Is the CCSD density matrix that of any state? 1,2-dioxetane (C₂H₄O₂) with O1–O2 at 2 Å, (10e, 10o)

The model geometry is C2v, with these bond lengths in Å: C1–C2 1.52; C1–O2, C2–O1 1.44; O1–O2 1.43; C1–H1, C1–H2, C2–H3, C2–H4 1.09. Angle: H1–C1–C2 117°. Dihedrals: H1–C1–C2–O1 −113°, O2–C1–C2–O1 0°. From there O1–O2 is set to 2 Å, with the other exactly given coordinates fixed. H is the Coulomb Hamiltonian of 10 electrons in the 10 natural orbitals of a ¹A₁ CASSCF/6-31G solution, with 11 inner orbitals (5 a₁, 1 a₂, 1 b₁, 4 b₂) kept full. This finite model is defined by its integrals in double precision, and its lower bounds say nothing about the continuum.

Orbitals (C2v labels; main atomic weights):
1 (b₂): σ(C–H); H 1s 43%, C 2p 28%
2 (a₁): σ(C–H); H 1s 43%, C 2p 35%
3 (b₁): σ(C–H); C 2p 61%, H 1s 37%
4 (a₂): σ(C–H); C 2p 50%, H 1s 49%
5 (a₁): σ(O1–O2); O 2p 97%
6 (b₂): σ*(O1–O2); O 2p 98%
7 (b₁): σ*(C–H); H 1s 61%, C 2p 34%
8 (a₁): σ*(C–H); H 1s 51%, C 2s 26%
9 (b₂): σ*(C–C, C–H); H 1s 55%, C 2s 26%
10 (a₂): σ*(C–H); H 1s 51%, C 2p 48%

The determinant Φ with occupations |2222200000⟩ lies at −227.4347 hartree. E is H's lowest singlet eigenvalue, in millihartree (mEh) from there, and −E will be called the correlation energy. Which positivity conditions do the CCSD moments break, and does that take the CCSD energy below E?

Energy bounds are rounded outwards (lower ones down, upper ones up), and the Hartree–Fock, MP2, CCSD and CCSD(T) energies towards E. The bounds' gaps, and the percentages that follow, come from the printed numbers.

⟨H⟩ is linear in the one- and two-electron density matrices (the moments), so its minimum under conditions that every state obeys is a lower bound, here certified in interval arithmetic. The minimizing moments are called the optimum. With annihilators a, occupations n = a†a and their total N, ⟨B†B⟩ ≥ 0 for any linear combination B of monomials aa (D), a†a† (Q) or a†a (G). For aaa (T1) or a†aa (T2), the three-electron terms cancel in ⟨B†B + BB†⟩ ≥ 0. The moments are spin-invariant, and obey the sum rules ⟨X(N − 10)⟩ = ⟨XS_z⟩ = 0 for X = 1 or a†a.

Full CI (4,936 ¹A₁ functions) gives a state Ψ with the leading weights |2222200000⟩ 0.729, |2222020000⟩ 0.233, |2211201001⟩ 0.0039, |1122200110⟩ 0.0028, |1221200011⟩ 0.0016, |2121200101⟩ 0.0016. Ψ proves E ≤ −220.623 and is numerically exact, so a lower bound's gap to that is its own slack. MP2, CCSD (iterated from the CISD amplitudes) and CCSD(T) are floating-point values for the same H, on the restricted Hartree–Fock solution that Φ relaxes to. Its HOMO–LUMO gap is 0.43 hartree. In mEh from Φ, it lies at −0.234, MP2 at −129.271, CCSD at −220.354 and CCSD(T) at −220.544.

The CCSD moments are symmetrized matrix elements between its left (Λ) and right states. They obey the sum rules and give its energy, but since the two states differ, squares need not be positive. Like the optima, they are uncertified. In this selection, n with no arrow counts both spins, and S is an orbital's spin.
rounded mean of | Ψ | CCSD | DQG+T1+T2 | DQG
n₁, n₂ | 1.983 | 1.983 | 1.983 | 1.981
n₃ | 1.979 | 1.980 | 1.979 | 1.979
n₄ | 1.976 | 1.976 | 1.976 | 1.975
n₅ | 1.515 | 1.516 | 1.515 | 1.514
n₆ | 0.484 | 0.484 | 0.485 | 0.486
n₇ | 0.021 | 0.021 | 0.021 | 0.024
n₈ | 0.019 | 0.019 | 0.019 | 0.020
n₉ | 0.019 | 0.019 | 0.019 | 0.019
n₁₀ | 0.019 | 0.019 | 0.019 | 0.021
a†₆↑a†₆↓a₅↓a₅↑ | −0.428 | −0.428 | −0.428 | −0.428
a†₇↑a†₇↓a₃↓a₃↑ | −0.039 | −0.039 | −0.039 | −0.039
a†₇↑a†₇↓a₄↓a₄↑ | −0.039 | −0.039 | −0.039 | −0.051
S₃·S₄ | −0.005 | −0.005 | −0.005 | −0.004
S₇·S₁₀ | −0.004 | −0.004 | −0.004 | −0.002

An eigenvalue is the least value of a condition's mean square over B with coefficients of norm 1. For the CCSD moments:
condition | eigenvalue | its operator B
D | −0.00006 | 0.52 a₉↓a₆↑ − 0.52 a₉↑a₆↓ + 0.46 a₆↓a₆↑ + 0.31 a₁₀↓a₁₀↑ + 0.27 a₇↓a₇↑ + …
Q | −0.00019 | 0.54 a†₂↑a†₅↓ − 0.54 a†₂↓a†₅↑ + 0.46 a†₅↑a†₅↓ + 0.27 a†₆↑a†₆↓ + 0.19 a†₂↑a†₂↓ + …
G | −0.00022 | 0.38 a†₅↑a₆↑ + 0.38 a†₅↓a₆↓ + 0.33 a†₂↑a₆↑ + 0.33 a†₂↓a₆↓ − 0.22 a†₃↑a₁₀↑ + …
T1 | −0.00001 | 0.94 a₆↓a₆↑a₅↑ − 0.20 a₉↑a₆↑a₅↓ + 0.19 a₆↓a₆↑a₂↑ + 0.11 a₉↓a₆↑a₅↑ + 0.10 a₅↓a₅↑a₂↑ + …
T2 | −0.0037 | 0.54 a†₅↓a₆↓a₆↑ − 0.47 n₆↓a₅↑ − 0.47 n₆↑a₅↑ + 0.32 n₅↓a₅↑ − 0.14 n₈↑a₅↑ + …

CCSD violates D, for example on orbitals 5 [σ(O1–O2)], 6 [σ*(O1–O2)] and 9 [σ*(C–C, C–H)]. Take B₁ = a₅↓a₅↑, B₂ = a₆↓a₆↑ and B₃ = a₉↓a₆↑.
rounded mean of | Ψ | CCSD
B₁†B₁ = n₅↑n₅↓ | 0.757395 | 0.757825
B₂†B₂ = n₆↑n₆↓ | 0.242141 | 0.241728
B₃†B₃ = n₆↑n₉↓ | 0.002299 | 0.000009
B₁†B₂ = a†₅↑a†₅↓a₆↓a₆↑ | −0.428164 | −0.427983
B₁†B₃ = a†₅↑a†₅↓a₉↓a₆↑ | −0.000743 | −0.000766
B₂†B₃ = n₆↑a†₆↓a₉↓ | 0.000321 | 0.000390
For B = 4B₁ + 7B₂ + 9B₃, the last column gives ⟨B†B⟩ = 16×0.757825 + 49×0.241728 + 81×0.000009 − 56×0.427983 − 72×0.000766 + 126×0.000390 = −0.002459, against 0.179214 in Ψ.

CCSD violates Q, for example on orbitals 2 [σ(C–H)], 5 [σ(O1–O2)] and 6 [σ*(O1–O2)]. Take B₁ = a†₆↑a†₆↓, B₂ = a†₅↑a†₅↓ and B₃ = a†₂↑a†₅↓.
rounded mean of | Ψ | CCSD
B₁†B₁ = (1−n₆↑)(1−n₆↓) = 1 − n₆↑ − n₆↓ + n₆↑n₆↓ | 0.75773 | 0.75817
B₂†B₂ = (1−n₅↑)(1−n₅↓) = 1 − n₅↑ − n₅↓ + n₅↑n₅↓ | 0.24209 | 0.24171
B₃†B₃ = (1−n₂↑)(1−n₅↓) = 1 − n₂↑ − n₅↓ + n₂↑n₅↓ | 0.00207 | 0.00006
B₁†B₂ = a₆↓a₆↑a†₅↑a†₅↓ = a†₅↑a†₅↓a₆↓a₆↑ | −0.42816 | −0.42798
B₁†B₃ = a₆↓a₆↑a†₂↑a†₅↓ = a†₂↑a†₅↓a₆↓a₆↑ | −0.00252 | −0.00288
B₂†B₃ = −(1 − n₅↓)a†₂↑a₅↑ | 0.00107 | 0.00145
For B = 4B₁ + 7B₂ + 9B₃, the last column gives ⟨B†B⟩ = 16×0.75817 + 49×0.24171 + 81×0.00006 − 56×0.42798 − 72×0.00288 + 126×0.00145 = −0.01217, against 0.13018 in Ψ.

CCSD violates G, for example on orbitals 2 [σ(C–H)], 5 [σ(O1–O2)] and 6 [σ*(O1–O2)]. Take B₁ = a†₆↑a₅↓, B₂ = a†₅↑a₆↓ and B₃ = a†₂↑a₆↓.
rounded mean of | Ψ | CCSD
B₁†B₁ = n₅↓(1−n₆↑) = n₅↓ − n₅↓n₆↑ | 0.75757 | 0.75800
B₂†B₂ = (1−n₅↑)n₆↓ = n₆↓ − n₅↑n₆↓ | 0.24212 | 0.24173
B₃†B₃ = (1−n₂↑)n₆↓ = n₆↓ − n₂↑n₆↓ | 0.00203 | 0.00001
B₁†B₂ = a†₅↓a₆↑a†₅↑a₆↓ = −a†₅↑a†₅↓a₆↓a₆↑ | 0.42816 | 0.42798
B₁†B₃ = a†₅↓a₆↑a†₂↑a₆↓ = −a†₂↑a†₅↓a₆↓a₆↑ | 0.00252 | 0.00288
B₂†B₃ = −n₆↓a†₂↑a₅↑ | 0.00108 | 0.00145
For B = 4B₁ − 7B₂ − 10B₃, the last column gives ⟨B†B⟩ = 16×0.75800 + 49×0.24173 + 100×0.00001 − 56×0.42798 − 80×0.00288 + 140×0.00145 = −0.02051, against 0.16064 in Ψ.

CCSD violates T1, for example on orbitals 2 [σ(C–H)], 5 [σ(O1–O2)] and 6 [σ*(O1–O2)]. Take B₁ = a₅↓a₅↑a₂↑, B₂ = a₆↓a₆↑a₂↑ and B₃ = a₆↓a₆↑a₅↑ (braces are anticommutators).
rounded mean of | Ψ | CCSD
{B₁†, B₁} = n₂↑n₅↑n₅↓ + (1−n₂↑)(1−n₅↑)(1−n₅↓) = 1 − n₂↑ − n₅↑ − n₅↓ + n₂↑n₅↑ + n₂↑n₅↓ + n₅↑n₅↓ | 0.753126 | 0.749557
{B₂†, B₂} = n₂↑n₆↑n₆↓ + (1−n₂↑)(1−n₆↑)(1−n₆↓) | 0.246437 | 0.250026
{B₃†, B₃} = n₅↑n₆↑n₆↓ + (1−n₅↑)(1−n₆↑)(1−n₆↓) | 0.000231 | 0.000204
{B₁†, B₂} = [n₂↑ + (1−n₂↑)]a†₅↑a†₅↓a₆↓a₆↑ = a†₅↑a†₅↓a₆↓a₆↑ | −0.428164 | −0.427983
{B₁†, B₃} = −[n₅↑ + (1−n₅↑)]a†₂↑a†₅↓a₆↓a₆↑ = −a†₂↑a†₅↓a₆↓a₆↑ | 0.002515 | 0.002875
{B₂†, B₃} = [n₆↑n₆↓ − (1−n₆↑)(1−n₆↓)]a†₂↑a₅↑ = −(1 − n₆↑ − n₆↓)a†₂↑a₅↑ | −0.002161 | −0.002717
For B = 5B₁ + 9B₂ + 45B₃, the last column gives ⟨B†B + BB†⟩ = 25×0.749557 + 81×0.250026 + 2025×0.000204 − 90×0.427983 + 450×0.002875 − 810×0.002717 = −0.021359, against 0.103902 in Ψ.

CCSD violates T2, for example on orbitals 4 [σ(C–H)], 5 [σ(O1–O2)] and 6 [σ*(O1–O2)]. Take B₁ = a†₆↓a₅↓a₅↑, B₂ = n₄↑a₆↑ and B₃ = n₆↓a₆↑, with {B₁†, B₂} = 0.
rounded mean of | Ψ | CCSD
{B₁†, B₁} = n₅↑n₅↓(1−n₆↓) + (1−n₅↑)(1−n₅↓)n₆↓ = n₆↓ + n₅↑n₅↓ − n₅↑n₆↓ − n₅↓n₆↓ | 0.99944 | 0.99951
{B₂†, B₂} = n₄↑n₆↑ + n₄↑(1−n₆↑) | 0.98804 | 0.98816
{B₃†, B₃} = n₆↑n₆↓ + (1−n₆↑)n₆↓ | 0.24221 | 0.24178
{B₁†, B₃} = a†₅↑a†₅↓a₆↓a†₆↓a₆↓a₆↑ = a†₅↑a†₅↓a₆↓a₆↑ | −0.42816 | −0.42798
{B₂†, B₃} = n₄↑n₆↑n₆↓ + n₄↑(1−n₆↑)n₆↓ = n₄↑n₆↓ | 0.23929 | 0.24177
For B = 5B₁ − 3B₂ + 12B₃, the last column gives ⟨B†B + BB†⟩ = 25×0.99951 + 9×0.98816 + 144×0.24178 − 120×0.42798 − 72×0.24177 = −0.06753, against 0.14852 in Ψ.

The lower bounds L are:
conditions | L | gap over −E | seconds
DQ | −1286.437 | 483% | 0.3
DQG | −224.851 | 1.9% | 0.5
DQG+T1 | −221.545 | 0.42% | 1.5
DQG+T1+T2 | −220.687 | 0.029% | 9.2
Each comes with an identity ⟨H⟩ − L = a sum of squares, which holds for any moments that obey the sum rules. Split by condition, the certificates found give, in mEh:
certificate | moments | D | Q | G | T1 | T2 | rounding | ⟨H⟩ − L
DQ | Ψ | 539.134 | 526.679 | – | – | – | 0.001 | 1065.814
DQ | CCSD | 539.533 | 526.550 | – | – | – | 0.000 | 1066.083
DQG | Ψ | 0.932 | 0.287 | 3.008 | – | – | 0.001 | 4.228
DQG | CCSD | 0.931 | 0.295 | 3.271 | – | – | 0.000 | 4.497
DQG+T1 | Ψ | 0.003 | 0.022 | 0.471 | 0.424 | – | 0.002 | 0.922
DQG+T1 | CCSD | 0.010 | 0.019 | 0.674 | 0.488 | – | 0.000 | 1.191
DQG+T1+T2 | Ψ | 0.000 | 0.000 | 0.025 | 0.004 | 0.033 | 0.002 | 0.064
DQG+T1+T2 | CCSD | 0.002 | 0.003 | 0.082 | 0.010 | 0.237 | −0.001 | 0.333

CCSD is at least 0.269 mEh above E (about 0.12% of −E), although no state has its moments. CCSD(T) is at least 0.079 mEh above E (about 0.036% of −E). MP2 is at least 91.352 mEh above E (about 41% of −E).